Raising a lower bound a few operators at a time: 4 electrons in 4 orbitals of triplet azete with its C1–C4 bond stretched to 2.00 Å

Triplet azete (C₃H₃N, SMILES C1=CN=C1, with its heavy atoms numbered from the left), with its C1–C4 bond stretched from 1.43 to 2.00 Å. We keep 4 electrons in 4 delocalized ROHF/cc-pVDZ orbitals of the triplet, named by their main parts, and freeze the other 24. Filled in the mean field: 1 = σ(C1–C4). Half filled: 2 = [p(C1) − p(N)] + [p(C2) − p(C4)], 3 = [p(C1) − p(N)] − [p(C2) − p(C4)]. Empty: 4 = σ*(C1–C4).

Let a_p and b_p remove an up and a down electron from orbital p, and E_pq = a_p†a_q + b_p†b_q. Then H = Σ h_pq E_pq + ½ Σ (pq|rs) (E_pq E_rs − δ_qr E_ps) is defined by these rounded integrals, with h_pq = h_qp and (pq|rs) = (qp|rs) = (rs|pq). Any others are set to zero. That can drop small repulsion integrals. With that and the rounding, this H is only a model of the active space. Energies are in millihartree.
h11 = −1684, h22 = −1385, h33 = −1273, h44 = −1303, h12 = 25, h13 = −33, h14 = −33, h23 = −33, h24 = 13, h34 = −50
(11|11) = 502, (11|22) = 379, (11|33) = 366, (11|44) = 482, (22|22) = 399, (22|33) = 336, (22|44) = 388, (33|33) = 368, (33|44) = 381, (44|44) = 520
(12|12) = 25, (13|13) = 44, (14|14) = 123, (23|23) = 67, (24|24) = 44, (34|34) = 19
(11|12) = −28, (11|13) = 22, (11|14) = 19, (11|23) = 16, (11|24) = −4, (11|34) = 29, (22|12) = 4, (22|13) = 25, (22|14) = 40, (22|23) = 44, (22|24) = −29, (22|34) = 4, (33|13) = −14, (33|14) = −26, (33|23) = −24, (33|24) = 17, (33|34) = 7, (44|12) = −34, (44|13) = 7, (44|14) = −15, (44|23) = −4, (44|24) = 7, (44|34) = 12
(12|13) = 9, (12|14) = 12, (12|23) = 12, (12|34) = 4, (13|14) = 48, (13|23) = 37, (13|24) = −9, (13|34) = 2, (14|23) = 59, (14|24) = −52, (14|34) = 12, (23|24) = −36, (23|34) = 10, (24|34) = −6

E₀ is the lowest energy of this finite-basis H for N↑ = 3 up and N↓ = 1 down electrons. Write u_p = a_p†a_p and d_p = b_p†b_p for the occupations. ⟨H⟩ is linear in the moments, the expectation values of normal-ordered products, which make up the reduced density matrices (RDMs). As H is real, we can take the state to be real, so that a product and its adjoint have the same moment. Minimizing ⟨H⟩ over all values of the moments that meet a chosen set of necessary conditions is a semidefinite program, and gives a lower bound (the variational 2-RDM method, or bootstrap).

The N-representability conditions that we impose are:
- Sum rules: ⟨(N↑ − 3)X⟩ = ⟨(N↓ − 1)X⟩ = 0, where X is 1, a_p†a_q or b_p†b_q.
- Products of occupations have the moments of some probability distribution over determinants. Any other moment has the box bounds ±0.5.
- The square O†O has ⟨O†O⟩ ≥ 0 for every real combination O of the operators in a chosen basis, so that their moment matrix ⟨A†B⟩ is positive semidefinite. It has a block for each way of changing N↑ and N↓: a†a (with b†b and 1), a†b, b†a, aa, ba, bb, a†a†, a†b†, b†b†, a, b, a† and b†. Complete blocks give the P (pair), Q (hole pair) and G (particle–hole) conditions.

This H is small enough to diagonalize, so we do that first. To make a trial state, we take the main kets of the exact lowest state, and optimize and round their amplitudes. This trial state, which we don't normalize, gives an upper bound. In its kets, pq creates the singlet pair a_p†b_q† + a_q†b_p†, pp creates a_p†b_p†, and a lone p creates a_p†.
ψ = 200|11 2 3⟩ − 30|44 2 3⟩ − 16|44 1 3⟩ + 15|33 2 4⟩ + 9|22 1 3⟩ + 7|22 1 4⟩ − 6|11 2 4⟩ − 4|22 3 4⟩ − 4|44 1 2⟩ + 3|24 1 3⟩
Its energy is U ≈ −3861.159, and its correlation energy, counted from its first ket, is 27. The orbitals hold 1.94, 1.00, 1.00 and 0.06 electrons. By the gap we mean U minus the lower bound, and by a gain or loss a rise or fall of the lower bound. We also solve with complete blocks beforehand, and use that bound and E₀ to judge our progress and decide when to stop.

We start with an empty basis. The bound is then −7241.

At each step we look for single operators or small groups that would rule out the current minimizer, and shortlist them, mainly by cheap estimates that use ψ. We try each candidate by solving again, and keep the one that raises the bound most per operator. Those that we show or work through are picked afterwards: the winner, and a sample that favours large gains and violations. Choices are made before rounding, and ties or very near ties are broken arbitrarily. Gains, losses and computed bounds follow from the rounded gaps, so a very small gain or loss shows as zero. Moments, matrix entries, weights and other diagnostics are each rounded from unrounded values, so they can disagree in the last digits, or show as zero when small. Numbers are computed in floating point unless they are called proved. Proved bounds are rounded outwards, and the windows between them come from the printed numbers, as do percentages. By the minimizer we mean the optimal moments, taken near their analytic centre if they aren't unique.

Step 1. The gap is 3380. We try 24 candidates, and show 6.
The off-diagonal moments that lower the minimizer's energy most, relative to ψ, are ⟨a1†b4†b1a4⟩ = −0.5 (0.00 in ψ; coefficient 246 in ⟨H⟩, counting every term with this moment).
Gains from some candidates: a2†a3, b1†b4, b2†b3 and b2†b4 → 313; b4a1 and b1a4 → 123; a1†a3†, a1†a4†, a2†a3† and a2†a4† → 165; a1†b4† and a4†b1† → 123; a2†b1†, a2†b2† and a3†b2† → 67; a2†b2†, a2†b3† and a3†b2† → 150.
A larger group can help where its members can't. So when progress is slow, we may also add many of a block's operators at once, and repeatedly drop those that the certificate needs least. Of the groups along the way that are small enough for one step (never over 14) and keep over 15% of the gain that the pruning starts with, we take the one that gains most per operator. Blocks that are hardly violated or lack fewer than four operators are left out. A dash means that the operators added gain too little to be worth pruning, or that pruning left no such group.
block | lowest eigenvalue if complete | missing operators | gain from all | group left by pruning | its gain | per operator
a†a | −8.8 | 33 | 3378 | a1†a3, a1†a4, a2†a3, a4†a1, a4†a2, b1†b4, b2†b1, b2†b3, b2†b4, b3†b1, b3†b2, b4†b1 | 1744 | 145
a†b | −3.1 | 16 | 2653 | a1†b1, a1†b3, a1†b4, a2†b1, a2†b2, a2†b3, a2†b4, a3†b1, a3†b2, a3†b3, a4†b1, a4†b2, a4†b3, a4†b4 | 2143 | 153
b†a | −2.8 | 16 | 1553 | b1†a1, b1†a2, b1†a3, b1†a4, b2†a1, b2†a2, b2†a3, b2†a4, b3†a1, b3†a3, b3†a4, b4†a2, b4†a3, b4†a4 | 1283 | 92
aa | −1.7 | 6 | 291 | a2a1, a3a1, a4a1, a3a2, a4a2, a4a3 | 291 | 49
ba | −3.6 | 16 | 2490 | b1a1, b3a1, b4a1, b1a2, b2a2, b3a2, b4a2, b1a3, b3a3, b4a3, b1a4, b2a4, b3a4, b4a4 | 1916 | 137
bb | −2.2 | 6 | 364 | b2b1, b3b1, b3b2, b4b2, b4b3 | 351 | 70
a†a† | −2.0 | 6 | 337 | a1†a2†, a1†a3†, a2†a3†, a2†a4†, a3†a4† | 324 | 65
a†b† | −3.7 | 16 | 2487 | a1†b1†, a1†b2†, a1†b3†, a1†b4†, a2†b1†, a2†b2†, a2†b3†, a2†b4†, a3†b1†, a3†b3†, a4†b1†, a4†b2†, a4†b3†, a4†b4† | 1922 | 137
b†b† | −1.9 | 6 | 288 | b1†b2†, b1†b3†, b1†b4†, b2†b3†, b2†b4†, b3†b4† | 288 | 48
b | −0.47 | 4 | 10 | – | – | –
a† | −0.50 | 4 | 3 | – | – | –
We keep a1†b1, a1†b3, a1†b4, a2†b1, a2†b2, a2†b3, a2†b4, a3†b1, a3†b2, a3†b3, a4†b1, a4†b2, a4†b3 and a4†b4.

The dual solution is a certificate: it writes ⟨H⟩ as the bound plus nonnegative terms, such as weighted squares. A term's slack is its value in ψ, so the slacks add up to the gap and show where the bound, or ψ, falls short. In a tight certificate, an operator's square can therefore have a large weight only if the operator nearly annihilates ψ. A certificate's split into squares isn't unique, so squares that we quote in different places can come from different splits.

Step 2. The gap is 1237. We try 12 candidates, and show 6.
(a) The minimizer has ⟨d2b3†b4⟩ = −0.5 (0.00 in ψ; coefficient 80 in ⟨H⟩), ⟨b3†b4⟩ = 0.5 (0.01 in ψ; coefficient −100 in ⟨H⟩), ⟨b1†b3†b4b2⟩ = 0.5 (0.00 in ψ; coefficient −110 in ⟨H⟩), ⟨d3⟩ = 0.01, ⟨d4⟩ = 0.03, ⟨d1d4⟩ = 0, ⟨d2d3⟩ = 0, ⟨d2d4⟩ = 0 and ⟨d4b1†b2⟩ = −0.5. For O = b2†b3 − b2†b4 + 0.7 b1†b4,
⟨O†O⟩ = [⟨d3⟩ − ⟨d2d3⟩] + [⟨d4⟩ − ⟨d2d4⟩] + 0.49[⟨d4⟩ − ⟨d1d4⟩] − 2[⟨b3†b4⟩ − ⟨d2b3†b4⟩] − 1.4⟨b1†b3†b4b2⟩ + 1.4⟨d4b1†b2⟩ = 0.01 + 0.03 + 0.01 − 2.00 − 0.70 − 0.70 = −3.35, against 0.03 in ψ.
Adding b1†b4, b2†b3 and b2†b4 would constrain ⟨b1†b3†b4b2⟩, ⟨d2b3†b4⟩, ⟨d4b1†b2⟩ and ⟨b3†b4⟩, whose box-bound terms have slack 55 + 29 + 27 + 3 = 114. They gain 117.
(b) The minimizer has ⟨d1b2†b3⟩ = −0.5 (0.00 in ψ; coefficient 14 in ⟨H⟩), ⟨b2†b3⟩ = 0.50 (0.00 in ψ; coefficient −66 in ⟨H⟩), ⟨d1⟩ = 0.96, ⟨d2⟩ = 0.00, ⟨d1d2⟩ = 0 and ⟨d1d3⟩ = 0. For O = b1†b2† + b1†b3†,
⟨O†O⟩ = [1 − ⟨d1⟩ − ⟨d2⟩ + ⟨d1d2⟩] + [1 − ⟨d1⟩ − ⟨d3⟩ + ⟨d1d3⟩] + 2[⟨d1b2†b3⟩ − ⟨b2†b3⟩] = 0.04 + 0.03 − 2.00 = −1.93, against 0.06 in ψ.
Adding b1†b2† and b1†b3† would constrain ⟨d1b2†b3⟩, whose box-bound term has slack 3. They gain 9. The new minimizer satisfies this square mainly by moving ⟨d1b2†b3⟩ from −0.5 to 0.47.
(c) The minimizer has ⟨u3b2†b4⟩ = −0.5 (0.00 in ψ; coefficient 34 in ⟨H⟩) and ⟨a1†b4†b1a3⟩ = −0.5 (0.00 in ψ; coefficient 96 in ⟨H⟩). For A = a3†b4, B = a1†b1 and C = a3†b2,
⟨A†A⟩ = ⟨d4⟩ − ⟨u3d4⟩ = 0
⟨A†B⟩ = −⟨a1†b4†b1a3⟩ = 0.5, ⟨B†B⟩ = ⟨d1⟩ − ⟨u1d1⟩ = 0.00
⟨A†C⟩ = ⟨b2†b4⟩ − ⟨u3b2†b4⟩ = 0.50, ⟨B†C⟩ = −⟨a1†b2†b1a3⟩ = 0.00, ⟨C†C⟩ = ⟨d2⟩ − ⟨u3d2⟩ = 0.00
So O = A − 0.7B − 0.7C has ⟨O†O⟩ = −1.4, against less than 0.01 in ψ.
Adding a3†b4 would constrain ⟨a2†b4†b1a3⟩, ⟨a1†b4†b1a3⟩, ⟨a2†b4†b2a3⟩, ⟨d4a2†a3⟩ and 8 more, whose box-bound terms have slack 59 + 48 + 36 + 23 + 70 = 236. It gains 263.
Gains from other candidates: a1†a4, b2†b3 and b2†b4 → 118; b2†b3 and b2†b4 → 10; a1†b2 → 255.
We keep a3†b4. To see why a3†b4 and a4†b1 go together, note that a3†b4|44 1 2⟩ = −a4†b1|11 2 3⟩. These kets have amplitudes −4 and 200 in ψ, so they cancel in a3†b4 − 0.02 a4†b1. Its square averages to 0 in ψ, against 0.00038 for a3†b4 alone. The new certificate has a3†b4 in the square of a3†b4 − 0.09 a2†b1 − 0.08 a1†b1 + 0.06 a2†b2 + …, with weight 634, and its cross terms with a3†b4 supply all of the coefficient 118 of ⟨a2†b4†b1a3⟩ in ⟨H⟩.

Step 3. The gap is 974. We try 12 candidates, and show 7.
(a) The minimizer has ⟨a1†b1†b2a2⟩ = −0.5 (0.00 in ψ; coefficient 50 in ⟨H⟩), ⟨a1†b1†b2a3⟩ = −0.5 (0.00 in ψ; coefficient 18 in ⟨H⟩), ⟨d1⟩ = 0.96, ⟨d2⟩ = 0.00, ⟨u1d2⟩ = 0.00, ⟨u2d1⟩ = 0.96, ⟨u3d1⟩ = 0.96 and ⟨d1a2†a3⟩ = 0. For O = a1†b2 − 0.7 a2†b1 − 0.7 a3†b1,
⟨O†O⟩ = [⟨d2⟩ − ⟨u1d2⟩] + 0.49[⟨d1⟩ − ⟨u2d1⟩] + 0.49[⟨d1⟩ − ⟨u3d1⟩] + 1.4⟨a1†b1†b2a2⟩ + 1.4⟨a1†b1†b2a3⟩ − 0.98⟨d1a2†a3⟩ = 0.00 + 0.00 + 0.00 − 0.70 − 0.70 + 0.00 = −1.40, against less than 0.01 in ψ.
Adding a1†b2 would constrain ⟨a1†b3†b2a4⟩, ⟨a1†b4†b2a4⟩, ⟨a1†b3†b2a3⟩, ⟨a1†b1†b2a2⟩ and 4 more, whose box-bound terms have slack 59 + 52 + 37 + 25 + 42 = 215. It gains 247.
(b) The minimizer has ⟨b2†b4⟩ = −0.50 (0.00 in ψ; coefficient 26 in ⟨H⟩) and ⟨d1b2†b3⟩ = −0.5 (0.00 in ψ; coefficient 14 in ⟨H⟩). For A = b1†b2†, B = b1†b3† and C = b1†b4†,
⟨A†A⟩ = 1 − ⟨d1⟩ − ⟨d2⟩ + ⟨d1d2⟩ = 0.04
⟨A†B⟩ = −⟨b2†b3⟩ + ⟨d1b2†b3⟩ = −1.00, ⟨B†B⟩ = 1 − ⟨d1⟩ − ⟨d3⟩ + ⟨d1d3⟩ = 0.03
⟨A†C⟩ = −⟨b2†b4⟩ + ⟨d1b2†b4⟩ = 1.00, ⟨B†C⟩ = −⟨b3†b4⟩ + ⟨d1b3†b4⟩ = 0.49, ⟨C†C⟩ = 1 − ⟨d1⟩ − ⟨d4⟩ + ⟨d1d4⟩ = 0.01
So O = A + 0.8B − 0.8C has ⟨O†O⟩ = −3.8, against 0.08 in ψ.
Adding b1†b2†, b1†b3† and b1†b4† would constrain ⟨d1b3†b4⟩, ⟨d1b2†b4⟩ and ⟨d1b2†b3⟩, whose box-bound terms have slack 29 + 11 + 3 = 43. They gain 80.
(c) The minimizer has ⟨d1b2†b3⟩ = −0.5 (0.00 in ψ; coefficient 14 in ⟨H⟩), ⟨b2†b3⟩ = 0.50 (0.00 in ψ; coefficient −66 in ⟨H⟩), ⟨d3⟩ = 0.01, ⟨d1d2⟩ = 0 and ⟨d1d3⟩ = 0. For O = b1†b2 − b1†b3,
⟨O†O⟩ = [⟨d2⟩ − ⟨d1d2⟩] + [⟨d3⟩ − ⟨d1d3⟩] − 2[⟨b2†b3⟩ − ⟨d1b2†b3⟩] = 0.00 + 0.01 − 2.00 = −1.99, against 0.01 in ψ.
Adding b1†b2 and b1†b3 would constrain ⟨d1b2†b3⟩, whose box-bound term has slack 3. They gain 10. The new minimizer satisfies this square mainly by moving ⟨d1b2†b3⟩ from −0.5 to 0.50.
Gains from other candidates: b2b1 and b4b3 → 68; b3b1, b3b2 and b4b2 → 169; a1†a2† and a3†a4† → 68; a1†a3†, a1†a4† and a2†a4† → 159.
We keep a1†b2. Note that a1†b2|22 3 4⟩ = −a4†b1|11 2 3⟩. These kets have amplitudes −4 and 200 in ψ, so they cancel in a1†b2 − 0.02 a4†b1. Its square averages to 0 in ψ, against 0.00038 for a1†b2 alone. The new certificate has a1†b2 in the square of a1†b2 − 0.11 a2†b2 − 0.1 a4†b3 + 0.09 a4†b4 + …, with weight 612, and its cross terms with a1†b2 supply all of the coefficient 118 of ⟨a1†b3†b2a4⟩ in ⟨H⟩.

In tables, O combines the new operators, and perhaps some already in the basis, so that its square has a negative average at the minimizer.

Step 4. The gap is 727. We try 12 candidates, and show 8.
Terms with most slack, taking at most one from each block: 136(0.5 − ⟨a1†a2†a4a3⟩) has 68; 136(0.5 − ⟨b1†b2†b4b3⟩) has 68.
Off the diagonal, the energy is lowered most by ⟨a1†a2†a4a3⟩ = 0.5 (0.00 in ψ; coefficient −136 in ⟨H⟩), ⟨b1†b2†b4b3⟩ = 0.5 (0.00 in ψ; coefficient −136 in ⟨H⟩) and ⟨a1†a3†a4a2⟩ = 0.5 (0.00 in ψ; coefficient −110 in ⟨H⟩).
The minimizer has ⟨b1†b2†b4b3⟩ = 0.5 (0.00 in ψ; coefficient −136 in ⟨H⟩), ⟨d1d2⟩ = 0 and ⟨d3d4⟩ = 0. For O = b2b1 − b4b3,
⟨O†O⟩ = ⟨d1d2⟩ + ⟨d3d4⟩ − 2⟨b1†b2†b4b3⟩ = 0.00 + 0.00 − 1.00 = −1.00, against 0 in ψ.
Adding b2b1 and b4b3 would constrain ⟨b1†b2†b4b3⟩, whose box-bound term has slack 68. They gain 68.
Other candidates:
add | O | ⟨O†O⟩ | in ψ | gain
a1†a3, a1†a4, a2†a3 | a1†a3 + a1†a4 + a2†a3 | −2.9 | 0.04 | 165
a1†a4, a3†a2 | a1†a4 + a3†a2 | −1.0 | 0.03 | 67
b1†b3, b4†b2 | b1†b3 − b4†b2 | −1.0 | 0.01 | 68
b1†b4, b3†b2 | b1†b4 + b3†b2 | −1.0 | 0.03 | 66
b3b1, b4b1, b3b2, b4b2 | b3b1 − b4b1 − b3b2 − b4b2 | −6.0 | 0 | 182
b3b1, b4b1, b4b2 | b3b1 − b4b1 − b4b2 | −3.0 | 0 | 169
a1†a3†, a2†a3†, a2†a4†, a3†a4† | a1†a3† − a2†a3† − a2†a4† + a3†a4† | −6.0 | 0 | 264
We keep a1†a3†, a2†a3†, a2†a4† and a3†a4†.

Step 5. The gap is 463. We try 12 candidates, and show 6.
Slack in each block or other part of the certificate, leaving out any that rounds to zero: box bounds 463.
Off the diagonal, the energy is lowered most by ⟨a1†a2†a4a3⟩ = 0.5 (0.00 in ψ; coefficient −136 in ⟨H⟩), ⟨b1†b2†b4b3⟩ = 0.5 (0.00 in ψ; coefficient −136 in ⟨H⟩) and ⟨b1†b3†b4b2⟩ = 0.5 (0.00 in ψ; coefficient −110 in ⟨H⟩).
The minimizer has ⟨b1†b2†b4b3⟩ = 0.5 (0.00 in ψ; coefficient −136 in ⟨H⟩), ⟨d1d2⟩ = 0 and ⟨d3d4⟩ = 0. For O = b2b1 − b4b3,
⟨O†O⟩ = ⟨d1d2⟩ + ⟨d3d4⟩ − 2⟨b1†b2†b4b3⟩ = 0.00 + 0.00 − 1.00 = −1.00, against 0 in ψ.
Adding b2b1 and b4b3 would constrain ⟨b1†b2†b4b3⟩, whose box-bound term has slack 68. They gain 68.
Other candidates:
add | O | ⟨O†O⟩ | in ψ | gain
a1†a4, a3†a2 | a1†a4 + a3†a2 | −1.0 | 0.03 | 66
b1†b4, b2†b3, b2†b4 | b1†b4 + b2†b3 − b2†b4 | −3.0 | 0.04 | 166
b3b1, b3b2, b4b2 | b3b1 − b3b2 − b4b2 | −3.0 | 0 | 169
a1†a2† | a1†a2† − a3†a4† | −1.0 | 0 | 86
a1†a4† | a1†a4† + a2†a3† | −1.0 | 0 | 31
We keep a1†a2†. The new certificate has a1†a2† in the square of a1†a2† − 0.012 a3†a4† + …, with weight 5793, and its cross terms with a1†a2† supply all of the coefficient −136 of ⟨a1†a2†a4a3⟩ in ⟨H⟩.

Step 6. The gap is 377. We try 12 candidates, and show 10.
Terms with most slack: 136(0.5 − ⟨b1†b2†b4b3⟩) has 68; 110(0.5 − ⟨b1†b3†b4b2⟩) has 55.
(a) The minimizer has ⟨b1†b2†b4b3⟩ = 0.5 (0.00 in ψ; coefficient −136 in ⟨H⟩), ⟨d2⟩ = 0.00, ⟨d3⟩ = 0.01, ⟨d1d3⟩ = 0 and ⟨d2d4⟩ = 0. For O = b1†b3 − b4†b2,
⟨O†O⟩ = [⟨d3⟩ − ⟨d1d3⟩] + [⟨d2⟩ − ⟨d2d4⟩] − 2⟨b1†b2†b4b3⟩ = 0.01 + 0.00 − 1.00 = −0.99, against 0.01 in ψ.
Adding b1†b3 and b4†b2 would constrain ⟨b1†b2†b4b3⟩, whose box-bound term has slack 68. They gain 67.
(b) The minimizer has ⟨d1b3†b4⟩ = 0.5 (0.00 in ψ; coefficient −38 in ⟨H⟩), ⟨d3b1†b2⟩ = 0.5 (0.00 in ψ; coefficient −74 in ⟨H⟩), ⟨b1†b4†b3b2⟩ = −0.5 (0.00 in ψ; coefficient 26 in ⟨H⟩), ⟨d1d4⟩ = 0, ⟨d2d3⟩ = 0, ⟨d4b1†b2⟩ = −0.5, ⟨d2b3†b4⟩ = −0.5 and ⟨b1†b3†b4b2⟩ = 0.5. For O = b3b1 − b4b1 − b3b2 − b4b2,
⟨O†O⟩ = ⟨d1d3⟩ + ⟨d1d4⟩ + ⟨d2d3⟩ + ⟨d2d4⟩ − 2⟨d1b3†b4⟩ − 2⟨d3b1†b2⟩ − 2⟨b1†b3†b4b2⟩ + 2⟨b1†b4†b3b2⟩ + 2⟨d4b1†b2⟩ + 2⟨d2b3†b4⟩ = 0.00 (diagonal) − 6.00 (cross terms) = −6.00, against 0 in ψ.
Adding b3b1, b4b1, b3b2 and b4b2 would constrain ⟨b1†b3†b4b2⟩, ⟨d1b3†b4⟩, ⟨d2b3†b4⟩, ⟨d3b1†b2⟩ and 2 more, whose box-bound terms have slack 55 + 29 + 29 + 27 + 40 = 180. They gain 182.
(c) The minimizer has ⟨a1†a4†a3a2⟩ = −0.5 (0.00 in ψ; coefficient 26 in ⟨H⟩), ⟨u1⟩ = 0.97, ⟨u2⟩ = 0.99, ⟨u3⟩ = 1.00, ⟨u4⟩ = 0.04, ⟨u1u4⟩ = 0.01 and ⟨u2u3⟩ = 0.99. For O = a1†a4† + a2†a3†,
⟨O†O⟩ = [1 − ⟨u1⟩ − ⟨u4⟩ + ⟨u1u4⟩] + [1 − ⟨u2⟩ − ⟨u3⟩ + ⟨u2u3⟩] + 2⟨a1†a4†a3a2⟩ = 0.00 + 0.00 − 1.00 = −1.00, against 0 in ψ.
Adding a1†a4† would constrain ⟨a1†a4†a3a2⟩, whose box-bound term has slack 13. It gains 13.
Gains from other candidates: b1†b2 and b4†b3 → 54; b1†b3, b1†b4, d2 and b2†b3 → 249; b1†b3, b1†b4, b2†b3 and b2†b4 → 181; b1†b4, b2†b3 and b2†b4 → 166; b2b1 and b4b3 → 68; b3b1, b3b2 and b4b2 → 169; b3b1 and b4b2 → 55.
We keep b1†b3, b1†b4, d2 and b2†b3. Since b1†b4 takes an electron from the nearly empty σ*(C1–C4), it nearly annihilates ψ, and its square averages to only 0.028 there. The new certificate has b1†b4 in the square of b1†b4 + 0.83 d2 + 0.72 b1†b3 + 0.67 b2†b3, with weight 82, and its cross terms with b1†b4 supply all of the coefficient −110 of ⟨b1†b3†b4b2⟩ in ⟨H⟩.

Step 7. The gap is 128.3. We try 31 candidates, and show 10.
Terms with most slack: 136(0.5 − ⟨b1†b2†b4b3⟩) has 68.
(a) The minimizer has ⟨a1†a4†a3a2⟩ = −0.5 (0.00 in ψ; coefficient 26 in ⟨H⟩). For A = a1†a4† and B = a2†a3†,
⟨A†A⟩ = 1 − ⟨u1⟩ − ⟨u4⟩ + ⟨u1u4⟩ = 0
⟨A†B⟩ = ⟨a1†a4†a3a2⟩ = −0.5, ⟨B†B⟩ = 1 − ⟨u2⟩ − ⟨u3⟩ + ⟨u2u3⟩ = 0
So O = A + B has ⟨O†O⟩ = −1.0, against 0 in ψ.
Adding a1†a4† would constrain ⟨a1†a4†a3a2⟩, whose box-bound term has slack 13. It gains 13.0.
(b) The minimizer has ⟨d1b2†b3⟩ = −0.5 (0.00 in ψ; coefficient 14 in ⟨H⟩), ⟨d2⟩ = 0.01, ⟨d3⟩ = 0.01, ⟨d1d2⟩ = 0, ⟨d1d3⟩ = 0 and ⟨b2†b3⟩ = 0.01. For O = b1†b2 − b1†b3,
⟨O†O⟩ = [⟨d2⟩ − ⟨d1d2⟩] + [⟨d3⟩ − ⟨d1d3⟩] − 2[⟨b2†b3⟩ − ⟨d1b2†b3⟩] = 0.01 + 0.01 − 1.02 = −1.00, against 0.01 in ψ.
Adding b1†b2 would constrain ⟨d1b2†b4⟩ and ⟨d1b2†b3⟩, whose box-bound terms have slack 12 + 2 = 14. It gains 27.4.
(c) The minimizer has ⟨b1†b2†b4b3⟩ = 0.5 (0.00 in ψ; coefficient −136 in ⟨H⟩), ⟨d4⟩ = 0.04, ⟨d1d4⟩ = 0 and ⟨d2d3⟩ = 0. For O = b1†b4 + b3†b2,
⟨O†O⟩ = [⟨d4⟩ − ⟨d1d4⟩] + [⟨d2⟩ − ⟨d2d3⟩] − 2⟨b1†b2†b4b3⟩ = 0.04 + 0.01 − 1.00 = −0.95, against 0.032 in ψ.
Adding b3†b2 would constrain ⟨b1†b2†b4b3⟩, whose box-bound term has slack 68. It gains 67.1.
Gains from other candidates: d1, b2†b4 and b4†b2 → 105.3; b2†b4, d3 and b4†b2 → 106.9; b4†b1 → 43.2; b4†b2 → 66.9; b4†b3 → 24.4; b2b1 and b4b3 → 68.0; b1†b2†, b1†b4† and b3†b4† → 38.4.
We keep b3†b2.

Step 8. The gap is 61.2. We try 30 candidates, and show 9.
Slack by part: box bounds 54, a†a 5, a†b 2.
Off the diagonal, the energy is lowered most by ⟨d1b2†b4⟩ = 0.5 (0.00 in ψ; coefficient −32 in ⟨H⟩), ⟨a1†a4†a3a2⟩ = −0.5 (0.00 in ψ; coefficient 26 in ⟨H⟩), ⟨b1†b4†b3b2⟩ = −0.5 (0.00 in ψ; coefficient 26 in ⟨H⟩) and ⟨d1b2†b3⟩ = −0.5 (0.00 in ψ; coefficient 14 in ⟨H⟩).
add | O | ⟨O†O⟩ | in ψ | gain
d1, b2†b4, b3†b4 | b2†b4 + 0.8 b3†b4 − 0.4 d1 | −1.0 | 0.20 | 41.7
b1†b2 | b1†b2 − b1†b3 | −1.0 | 0.01 | 27.5
b3†b4 | b3†b2 − b3†b4 | −0.95 | 0.026 | 22.4
b4†b3 | b2†b3 − b4†b3 | −1.0 | 0.01 | 24.1
d4 | b2†b3 − d4 | −0.95 | 0.034 | 5.0
b2b1, b4b1 | b2b1 − b4b1 | −1.0 | 0 | 23.0
b4b1, b3b2 | b4b1 + b3b2 | −1.0 | 0 | 13.0
a1†a4† | a1†a4† + a2†a3† | −1.0 | 0 | 13.0
b1†b2†, b1†b4†, b2†b3† | b1†b4† − 0.8 b1†b2† + 0.3 b2†b3† | −0.91 | 0.12 | 27.8
We keep b1†b2. Since b1†b2 puts an electron into the nearly full σ(C1–C4), it nearly annihilates ψ, and its square averages to only 0.0037 there. The new certificate has b1†b2 in the square of b1†b4 + 0.87 d2 + 0.7 b1†b2 − 0.22 b1†b3 + …, with weight 33, and its cross terms with b1†b2 supply 10 of the coefficient 14 of ⟨d1b2†b3⟩ in ⟨H⟩.

Step 9. The gap is 33.7. We try 29 candidates, and show 8.
(a) The minimizer has ⟨a1†a4†a3a2⟩ = −0.5 (0.00 in ψ; coefficient 26 in ⟨H⟩), ⟨u1⟩ = 0.96, ⟨u2⟩ = 0.99, ⟨u3⟩ = 0.99, ⟨u4⟩ = 0.06, ⟨u1u4⟩ = 0.02 and ⟨u2u3⟩ = 0.98. For O = a1†a4† + a2†a3†,
⟨O†O⟩ = [1 − ⟨u1⟩ − ⟨u4⟩ + ⟨u1u4⟩] + [1 − ⟨u2⟩ − ⟨u3⟩ + ⟨u2u3⟩] + 2⟨a1†a4†a3a2⟩ = 0.00 + 0.00 − 1.00 = −1.00, against 0 in ψ.
Adding a1†a4† would constrain ⟨a1†a4†a3a2⟩, whose box-bound term has slack 13.0. It gains 12.9.
(b) The minimizer has ⟨b1†b4†b3b2⟩ = −0.5 (0.00 in ψ; coefficient 26 in ⟨H⟩), ⟨d3⟩ = 0.01, ⟨d4⟩ = 0.05, ⟨d1d3⟩ = 0 and ⟨d2d4⟩ = 0. For O = b1†b3 − b2†b4,
⟨O†O⟩ = [⟨d3⟩ − ⟨d1d3⟩] + [⟨d4⟩ − ⟨d2d4⟩] + 2⟨b1†b4†b3b2⟩ = 0.01 + 0.05 − 1.00 = −0.94, against 0.034 in ψ.
Adding b2†b4 would constrain ⟨b1†b4†b3b2⟩, whose box-bound term has slack 13.0. It gains 14.8.
(c) The minimizer has ⟨u1u2⟩ = 0.95 and ⟨u3u4⟩ = 0.05. For O = a1†a2 + a3†a4,
⟨O†O⟩ = [⟨u2⟩ − ⟨u1u2⟩] + [⟨u4⟩ − ⟨u3u4⟩] + 2⟨a1†a4†a3a2⟩ = 0.04 + 0.01 − 1.00 = −0.95, against 0.030 in ψ.
Adding a1†a2 and a3†a4 would constrain ⟨a1†a4†a3a2⟩, whose box-bound term has slack 13.0. They gain 13.6, and separately they gain 0.0 and 0.7.
Gains from other candidates: b3†b4 → 13.0; a4a1 and a3a2 → 8.9; b4b1 and b3b2 → 12.9; b1†b3†, b1†b4† and b2†b3† → 8.1; b1†b4† and b2†b3† → 6.9.
We keep b2†b4. The operator b2†b4 − 2.5 b2†b3 takes an electron from the combination of orbitals φ4 − 2.5φ3 (where φ_p is orbital p), which holds only 0.001 down electrons. So its square averages to only 0.0081 in ψ, against 0.028 for b2†b4 alone. The new certificate has b2†b4 in the square of b1†b4 + 0.97 b2†b3 + 0.72 b3†b2 − 0.52 b2†b4 + 0.38 b1†b3 + …, with weight 67, and its cross terms with b2†b4 supply all of the coefficient 26 of ⟨b1†b4†b3b2⟩ in ⟨H⟩.

Step 10. The gap is 18.87. We try 31 candidates, and show 10.
Terms with most slack: 26(0.5 + ⟨a1†a4†a3a2⟩) has 13.0; the square of b1†b4 + 0.76 d2 + 0.72 b3†b2 + 0.6 b2†b3 + … with weight 92 has 4.1.
(a) The minimizer has ⟨a1†a4†a3a2⟩ = −0.5 (0.00 in ψ; coefficient 26 in ⟨H⟩), ⟨u2⟩ = 0.99, ⟨u4⟩ = 0.06, ⟨u1u2⟩ = 0.95 and ⟨u3u4⟩ = 0.05. For O = a1†a2 + a3†a4,
⟨O†O⟩ = [⟨u2⟩ − ⟨u1u2⟩] + [⟨u4⟩ − ⟨u3u4⟩] + 2⟨a1†a4†a3a2⟩ = 0.04 + 0.01 − 1.00 = −0.95, against 0.03 in ψ.
Adding a1†a2 and a3†a4 would constrain ⟨a1†a4†a3a2⟩, whose box-bound term has slack 13.0. They gain 13.63, and separately they gain 0.04 and 0.73.
(b) The minimizer has ⟨u1⟩ = 0.96, ⟨u3⟩ = 0.99, ⟨u1u4⟩ = 0.02 and ⟨u2u3⟩ = 0.98. For O = a1†a4† + a2†a3†,
⟨O†O⟩ = [1 − ⟨u1⟩ − ⟨u4⟩ + ⟨u1u4⟩] + [1 − ⟨u2⟩ − ⟨u3⟩ + ⟨u2u3⟩] + 2⟨a1†a4†a3a2⟩ = 0.00 + 0.00 − 1.00 = −1.00, against 0 in ψ.
Adding a1†a4† would constrain ⟨a1†a4†a3a2⟩, whose box-bound term has slack 13.0. It gains 13.00.
(c) The minimizer has ⟨u1u3⟩ = 0.95 and ⟨u2u4⟩ = 0.05. For O = a1†a3 − a2†a4,
⟨O†O⟩ = [⟨u3⟩ − ⟨u1u3⟩] + [⟨u4⟩ − ⟨u2u4⟩] + 2⟨a1†a4†a3a2⟩ = 0.04 + 0.01 − 1.00 = −0.95, against 0.034 in ψ.
Adding a1†a3 and a2†a4 would constrain ⟨a1†a4†a3a2⟩, whose box-bound term has slack 13.0. They gain 13.29, and separately they gain 0.07 and 0.36.
Gains from other candidates: a3†a1 and a4†a2 → 13.43; a4†a1 → 4.01; b2†b1 → 1.07; d3 → 2.21; a4a1 and a3a2 → 8.60; b2b1, b3b1 and b4b3 → 4.15; b2b1 and b4b3 → 2.12.
We keep a1†a4†, which puts a pair into σ(C1–C4) and σ*(C1–C4). The new certificate has a1†a4† in the square of a1†a4† + 0.005 a2†a3† + …, with weight 2658, and its cross terms with a1†a4† supply all of the coefficient 26 of ⟨a1†a4†a3a2⟩ in ⟨H⟩.

If a square averages to −v at the minimizer, forcing it up to zero should raise the bound by about kv²/2, where k is its stiffness. A new operator often gains more than that, since it allows other squares too. One extra solve gives the stiffness of every square: 1/k = gᵀ(∇²Φ)⁻¹g, where g is the gradient of that average with respect to the independent moments, and Φ = −μ Σ log det is the interior-point solver's barrier, summed over the blocks and scalar inequalities, at the central path's point with μ = gap/200. These estimates can be a poor guide, so we leave them out at steps where box bounds account for much of the gap, and out of a step's table, or its set of worked examples, if that has an estimate far above the gap.

Step 11. The gap is 5.87. We try 29 candidates, and show 7.
Slack by part: a†a 4.2, a†b 1.7.
(a) The minimizer has ⟨b1†b2†b4b3⟩ = 0.028 (0.000 in ψ; coefficient −136 in ⟨H⟩) and ⟨d2b1†b4⟩ = −0.024 (0.000 in ψ; coefficient 80 in ⟨H⟩). For A = b1†b4, B = b3†b2, C = d2 and D = a4†a1,
⟨A†A⟩ = ⟨d4⟩ − ⟨d1d4⟩ = 0.042
⟨A†B⟩ = −⟨b1†b2†b4b3⟩ = −0.028, ⟨B†B⟩ = ⟨d2⟩ − ⟨d2d3⟩ = 0.035
⟨A†C⟩ = ⟨d2b1†b4⟩ = −0.024, ⟨B†C⟩ = 0, ⟨C†C⟩ = ⟨d2⟩ = 0.035
⟨A†D⟩ = ⟨a1†b1†b4a4⟩ = −0.167, ⟨B†D⟩ = ⟨a1†b3†b2a4⟩ = 0.001, ⟨C†D⟩ = ⟨d2a1†a4⟩ = 0.004, ⟨D†D⟩ = ⟨u1⟩ − ⟨u1u4⟩ = 0.94
So O = A + 0.6B + 0.5C + 0.2D has ⟨O†O⟩ = −0.022, against 0.012 in ψ.
Adding a4†a1 would give the enlarged matrix the lowest eigenvalue −0.022, whose eigenvector's square has stiffness 20000, which suggests a gain of 4.8. It gains 4.01.
(b) The minimizer has ⟨d3b2†b4⟩ = −0.025 (0.000 in ψ; coefficient 14 in ⟨H⟩), ⟨d3b1†b4⟩ = 0.024 (0.000 in ψ; coefficient −56 in ⟨H⟩), ⟨d3⟩ = 0.008, ⟨d4⟩ = 0.042, ⟨d1d4⟩ = 0, ⟨d2d4⟩ = 0 and ⟨d4b1†b2⟩ = −0.002. For O = d3 + 0.5 b2†b4 − 0.4 b1†b4,
⟨O†O⟩ = ⟨d3⟩ + 0.25[⟨d4⟩ − ⟨d2d4⟩] + 0.16[⟨d4⟩ − ⟨d1d4⟩] + ⟨d3b2†b4⟩ − 0.8⟨d3b1†b4⟩ + 0.4⟨d4b1†b2⟩ = 0.008 + 0.011 + 0.007 − 0.025 − 0.019 − 0.001 = −0.019, against 0.017 in ψ.
Adding d3 would give eigenvalue −0.025 and stiffness 4900, so we expect 1.5. It gains 2.21.
Gains from other candidates: a3†a4 → 0.73; a4†a1 and d3 → 4.56; a4†a2 → 0.86; b4†b3 → 1.91; b2b1 and b4b3 → 2.12.
We keep a4†a1, which moves an electron from σ(C1–C4) to σ*(C1–C4). Note that b1†b4|44 2 3⟩ = a4†a1|11 2 3⟩. These kets have amplitudes −30 and 200 in ψ, so they cancel in b1†b4 + 0.15 a4†a1. Its square averages to 0.0068 in ψ, against 0.028 for b1†b4 alone. The new certificate has a4†a1 in the square of b1†b4 + 0.59 d2 + 0.57 b1†b3 + 0.2 a4†a1 + …, with weight 111, and its cross terms with a4†a1 supply 44 of the coefficient 246 of ⟨a1†b1†b4a4⟩ in ⟨H⟩.

With 30 operators added, the bound is −3863.018 and the gap is 1.859. We stop here to keep the program small.

To judge what completing one block would gain, we can add up kv²/2 over the negative eigenvectors that it would have at the last minimizer:
block | lowest eigenvalue | Σ kv²/2 | gain
a†a | −0.019 | 1.9 | 1.820
b†a | 0.0008 | 0 | 0.000
aa | 0.0057 | 0 | 0.000
ba | 0 | 0 | 0.000
bb | −0.015 | 1.1 | 1.820
a†b† | 0 | 0 | 0.000
b†b† | 0.0059 | 0 | 0.000
Completing every block, which gives all of P, Q and G, would leave a gap of 0.039. Adding the T1 and T2 conditions as well, ⟨O†O + OO†⟩ ≥ 0 for every cubic O, would leave 0.039.

To see which of the first 10 choices still matter, we take each out of the final basis in turn:
operators | gain when added | loss if removed now
a1†b1, a1†b3, a1†b4, a2†b1, a2†b2, a2†b3, a2†b4, a3†b1, a3†b2, a3†b3, a4†b1, a4†b2, a4†b3, a4†b4 | 2143 | 2365
a3†b4 | 263 | 275.0
a1†b2 | 247 | 184.6
a1†a3†, a2†a3†, a2†a4†, a3†a4† | 264 | 339
a1†a2† | 86 | 68.0
b1†b3, b1†b4, d2, b2†b3 | 249 | 344
b3†b2 | 67.1 | 67.4
b1†b2 | 27.5 | 27.90
b2†b4 | 14.8 | 13.82
a1†a4† | 13.00 | 13.00

Call an orbital full if it holds over 1.5 electrons in ψ, empty if under 0.5, and otherwise half-full. This is what the bound loses when a whole class of operators is taken out of the basis, leaving aside the constant and any linear operators:
takes electrons from | puts them into | operators | loss
full | empty | 2 | 235.9
half-full | full | 4 | 560
empty | full | 2 | 563
half-full | half-full | 7 | 1358
empty | half-full | 3 | 717
full | full | 1 | 410
full | half-full | 2 | 627
half-full | empty | 2 | 400
empty | empty | 1 | 390
– | full, half-full | 2 | 190.9
– | empty, full | 1 | 13.00
– | half-full, half-full | 1 | 13.00
– | empty, half-full | 2 | 190.9

The sum-of-squares certificate for the conditions that we chose, rounded to rational numbers and verified in exact arithmetic, proves E₀ ≥ −3863.018. These are some of its main squares:
weight | operator | slack
730 | a1†b4 − 0.14 a4†b1 − 0.07 a1†b3 − 0.07 a3†b1 + … | 0.001
592 | a2†b4 − 0.1 a3†b1 + 0.09 a4†b1 − 0.09 a2†b1 + … | 0.20
573 | a1†b3 − 0.08 a3†b1 − 0.08 a4†b2 + 0.08 a4†b3 + … | 0.001
500 | a3†b4 − 0.11 a2†b1 − 0.09 a1†b1 + 0.07 a2†b2 + … | 0.01
120 | b1†b4 + 0.57 d2 + 0.57 b3†b2 + 0.46 b2†b3 + … | 1.19
73 | b1†b3 − 0.18 b1†b2 + 0.1 d2 + 0.07 a4†a1 + … | 0.01
The operator a1†b3 − 0.4 a1†b4 takes an electron from the combination of orbitals φ3 − 0.4φ4, which holds only 0.001 down electrons. So its square averages to only 0.00022 in ψ, against 0.0054 for a1†b3 alone.

With the trial state, we have proved −3863.018 ≤ E₀ ≤ −3861.158, a window of 1.860, or 6.9% of ψ's correlation energy. Our earlier diagonalization gave E₀ ≈ −3861.198, so the lower bound is off by 1.820 and the upper by 0.040.